Stark shift of 2-furoic acid at 40 kV/cm

Treat 2-furoic acid (SMILES O=C(O)c1ccco1), with the dihedrals O(terminal)–C–C–O near 0° and O–C–O–H near 0°, as a rigid rotor with principal axes a, b and c, ignoring nuclear spin and any torsion or inversion (whose tunnelling can average away a component of a real dipole). Its calculated dipole (B3LYP/def2-SVPD) is 1.96 D along the a axis and 2.27 D along the b axis. With no angular momentum about the field, a state is a function of the field's direction n = (x, y, z) in the frame (a, b, c). In GHz, with its rounded rotational constants, a coupling of 0.5034 per D·kV/cm and L = −i n×∇ on the unit sphere,

H = 5.25 L_x² + 1.62 L_y² + 1.24 L_z² − 39.5x − 45.7y.

Bound its lowest eigenvalue E, and how well 40 kV/cm orients the dipole. All claims are about this model, not about experiment.

Bounds, including derived ones and any figure marked "at least", are rounded outwards (lower ones down, upper ones up), and the field term's minimum is rounded down. Gaps and percentages come from the printed bounds.

The field term alone gives E ≥ −60.4049. To use the kinetic energy, take Barta's bound E ≥ min Hψ/ψ with ψ = exp(k·n). The linear part of this local energy is (2.86k_x − 39.5)x + (6.49k_y − 45.7)y, when k_z = 0, and the rest is −5.25(n×k)_x² − 1.62(n×k)_y² − 1.24(n×k)_z². Cancelling the linear part, with k ≈ (13.8, 7.04, 0), proves E ≥ −570, worse than before. The better choice k = (2, 1.9, 0) has

Hψ/ψ ≈ −33.78x − 33.369y − 4.476x² + 9.424xy − 4.96y² − 25.433z².

Add 25.44(x² + y² + z² − 1), which is zero, and complete the squares:

20.96(x + 0.2248y − 0.8057)² + 19.42(y − 0.6636)² + 0.0075z² − 47.601.

Done in exact fractions, this gives E ≥ −47.61.

From above, k = (2.7, 2.5, 0) has |⟨n⟩| = coth 2|k| − 1/(2|k|) = 0.864119, with |k| = 3.67967, and energy (0.864119/3.67967)(1.43·2.7² + 3.245·2.5² − 39.5·2.7 − 45.7·2.5). Hence E ≤ −44.66.

For a convergent ladder, keep the spherical harmonics up to J, and within the rest replace the field term by its minimum, about −60.4049. That lowers H and leaves only shell J + 1 coupled; higher shells lie above 1.24(J + 2)(J + 3) − 60.4049. At J = 0 the coupled levels solve E = −39.5²/[3(−57.54 − E)] − 45.7²/[3(−53.91 − E)], the rest of shell 1 lies at −53.53, and the bound is the least of all these.

J | lower | Ritz (upper) | gap/|E| | time
0 | −73 | 0 | 162% | 4 ms
1 | −67 | −32 | 78% | 5 ms
2 | −58 | −41 | 38% | 5 ms
3 | −48.8 | −44.2 | 10% | 5 ms
4 | −45.20 | −44.83 | 0.82% | 7 ms
5 | −44.943 | −44.918 | 0.056% | 7 ms
6 | −44.9293 | −44.9278 | 0.0033% | 10 ms
7 | −44.928609 | −44.928550 | 0.00013% | 10 ms
8 | −44.928586 | −44.928583 | 6.7×10⁻⁶% | 20 ms

So the exponentials miss E by 6.0% from below and 0.60% from above, and the ladder passes them at J = 4 and J = 4. Second-order perturbation theory, −(39.5²/2.86 + 45.7²/6.49)/3 = −289, is too low by at least 240. Harmonic libration about the field, with quanta 12.24 and 21.14, gives half their sum less 60.4049, or −43.71, too high by at least 1.2. Taken alone, the dipole along a gives [−29.608, −29.607] and the dipole along b gives [−30.641, −30.640]; their sum is too low by at least 15.

E is concave in the field, and its slope against the relative field is −√(39.5² + 45.7²)⟨cos⟩, for the angle between dipole and field. At 39.6 and 40.4 kV/cm it is at least −44.40857 and −45.44903, against at most −44.92858 midway. So (−44.40857 + 44.92858)/0.01 ≤ √(39.5² + 45.7²)⟨cos⟩ ≤ (−44.92858 + 45.44903)/0.01, and for 2-furoic acid ⟨cos⟩ lies in [0.86087, 0.86161]. The last Ritz state has ⟨n⟩ = (0.625, 0.598, 0), uncertified, for a dipole along (0.654, 0.757, 0). The next eigenvalue of this H, 2.86 above E without a field, lies in [−32.19116, −32.19110] by the last row's matrices, which is 12.7374 to 12.7375 above it.

Gaps and ratios use the printed bounds unless stated. Intermediate decimals and uncertified values are each rounded from full precision, but the libration estimate uses the printed ones. The comparisons with E use the table's best bounds, which are tighter than the worked exponentials'.